Ground-state bootstrap of two coupled Kerr oscillators with one-photon driving

Bosonic modes a and b have, with no cut-off on the number of quanta,
  H = a†²a² − 0.25(a† + a) + 2b†²b² − 2b†b − 0.5(a†b + b†a).
Bound its lowest eigenvalue E₀ on both sides.

Bounds, including derived ones, are rounded outwards (lower ones down, upper ones up). Widths and growth factors come from the printed numbers, and keep two significant digits.

Means are taken in a ground state, averaged over complex conjugation, so they are real. The equations of motion are
  [a, H] = 2a†a² − 0.5b − 0.25
  [b, H] = 4b†b² − 0.5a − 2b
Stationarity, ⟨[O, H]⟩ = 0, gives
  O = a: 2⟨a†a²⟩ − 0.5⟨b⟩ − 0.25 = 0
  O = b: 4⟨b†b²⟩ − 0.5⟨a⟩ − 2⟨b⟩ = 0
  O = a²: 4⟨a†a³⟩ + 2⟨a²⟩ − ⟨ab⟩ − 0.5⟨a⟩ = 0
  O = a†b: −2⟨a†b†a²⟩ + 4⟨b†²ab⟩ − 0.5⟨a†a⟩ − 2⟨b†a⟩ + 0.5⟨b†b⟩ + 0.25⟨b⟩ = 0
  O = ab: 2⟨a†a²b⟩ + 4⟨b†ab²⟩ − 0.5⟨a²⟩ − 2⟨ab⟩ − 0.5⟨b²⟩ − 0.25⟨b⟩ = 0
No operator lowers the ground energy, so ⟨O†[H, O]⟩ ≥ 0:
  O = a: −2⟨a†²a²⟩ + 0.5⟨b†a⟩ + 0.25⟨a⟩ ≥ 0
  O = a†: 2⟨a†²a²⟩ + 4⟨a†a⟩ − 0.5⟨b†a⟩ − 0.25⟨a⟩ ≥ 0
  O = b: −4⟨b†²b²⟩ + 0.5⟨b†a⟩ + 2⟨b†b⟩ ≥ 0
  O = b†: 4⟨b†²b²⟩ − 0.5⟨b†a⟩ + 6⟨b†b⟩ − 2 ≥ 0
  O = a†a: 0.5⟨b†a⟩ + 0.25⟨a⟩ ≥ 0
  O = a†b: 2⟨a†²b†a²b⟩ − 4⟨a†b†²ab²⟩ + 0.5⟨a†b†a²⟩ + 6⟨a†b†ab⟩ − 0.5⟨b†²ab⟩ − 4⟨b†²b²⟩ − 0.25⟨b†ab⟩ + 0.5⟨b†a⟩ + 2⟨b†b⟩ ≥ 0

For a short certificate, H equals −3.2 + v†Gv, where the positive pivots of G's Gaussian elimination show that it is a sum of squares:
  v = (b†b, a†a, b, a, b†, a†, 1), G = [2, 0, 0.083, −0.064, −0.083, 0.064, −2.21; 0, 1, −0.088, 0.145, 0.088, −0.145, −0.812; 0.083, −0.088, 0.4038, −0.482, 0, −0.0028, 0.061; −0.064, 0.145, −0.482, 0.5945, 0.0028, 0, −0.147; −0.083, 0.088, 0, 0.0028, 0.0162, −0.018, 0.022; 0.064, −0.145, −0.0028, 0, −0.018, 0.0295, 0.042; −2.21, −0.812, 0.061, −0.147, 0.022, 0.042, 3.1543], pivots ≈ 2.0, 1.0, 0.39, 0.017, 0.0047, 0.0045, 0.035
So E₀ ≥ −3.2.

By themselves, squares O†O with O above degree 2 add nothing, since their leading terms can't cancel. They count in the rows that impose both ⟨O†O⟩ ≥ 0 and ⟨O†[H, O]⟩ ≥ 0. The table has the least and greatest ⟨H⟩ that the constraints allow, for all O up to a degree, from exactly checked semidefinite duals. The width between them is relative to 1.41, the best upper bound's gain over the best coherent state, whose energy is about −1.133.

constraints | free moments | lower | upper | width | seconds
squares only | 37 | −2.566 | none | — | 0.06
both, degree 2 | 51 | −2.566 | −0.66 | 1.4 | 0.2
both, degree 3 | 120 | −2.54140126 | −2.5413981 | 2.2×10⁻⁶ | 2
both, degree 4 | 228 | −2.54140126 | −2.54140125 | 7.1×10⁻⁹ | 40

A trial state with 30 oscillator states a mode gives E₀ ≤ −2.54140125. With constraints left out at degree 3, and a looser tolerance that alone can cost up to 2×10⁻⁸, each bound's distance from the opposite end of the best interval, [−2.54140126, −2.54140125], grows by the factor in brackets:

restriction | lower | upper
O above degree 2 only annihilates | −2.5461 (×4.7×10⁵) | −1.56 (×3.1×10⁵)
O above degree 2 has at most one creation operator | −2.54193 (×53000) | −2.42 (×38000)
no O above degree 2 mixes modes | −2.556 (×1.5×10⁶) | −1.95 (×1.9×10⁵)
⟨O†[H, O]⟩ ≥ 0 only to degree 2, stationarity kept | −2.54140132 (×7.0) | −2.43 (×35000)
⟨O†O⟩ only to degree 2 | −2.5485 (×7.1×10⁵) | −2.37 (×54000)

With ⟨H⟩ at most the trial state's energy, the constraints bound other means, beside uncertified values.

mean of | certified at degree 3 | an optimum with squares only
a†a | [0.76176, 0.76177] | 0.75
b†b | [1.03038, 1.03039] | 1.06
a†²a² | [0.09147, 0.09148] | 0.076
a† + a | [1.24081, 1.24082] | 1.18
a†² + a² | [0.29063, 0.29064] | 0.27
a†b + b†a | [1.02674, 1.02675] | 1.10
a†b† + ab | [0.23387, 0.23388] | 0.22
a†b†ab | [0.71800, 0.71801] | 0.73

The best coherent state, rounded to a = 0.7 and b = 0.8, gives E₀ ≤ −1.130. On the Fock states |0, 1⟩, |0, 2⟩, |1, 1⟩, |2, 0⟩, |2, 1⟩,
  H = [−2, 0, −0.25, 0, 0; 0, 0, −0.5√2, 0, 0; −0.25, −0.5√2, −2, −0.5√2, −0.25√2; 0, 0, −0.5√2, 2, 0; 0, 0, −0.25√2, 0, 0],
and the vector (0.51, 0.28, 1, 0.16, 0.14) gives E₀ ≤ −2.489. The ratio ⟨a†²a²⟩/⟨a†a⟩² is in [0.1576, 0.1577], so the number distribution is narrower than Poisson's. The covariance of a†a and b†b is negative, in [−0.06693, −0.06689].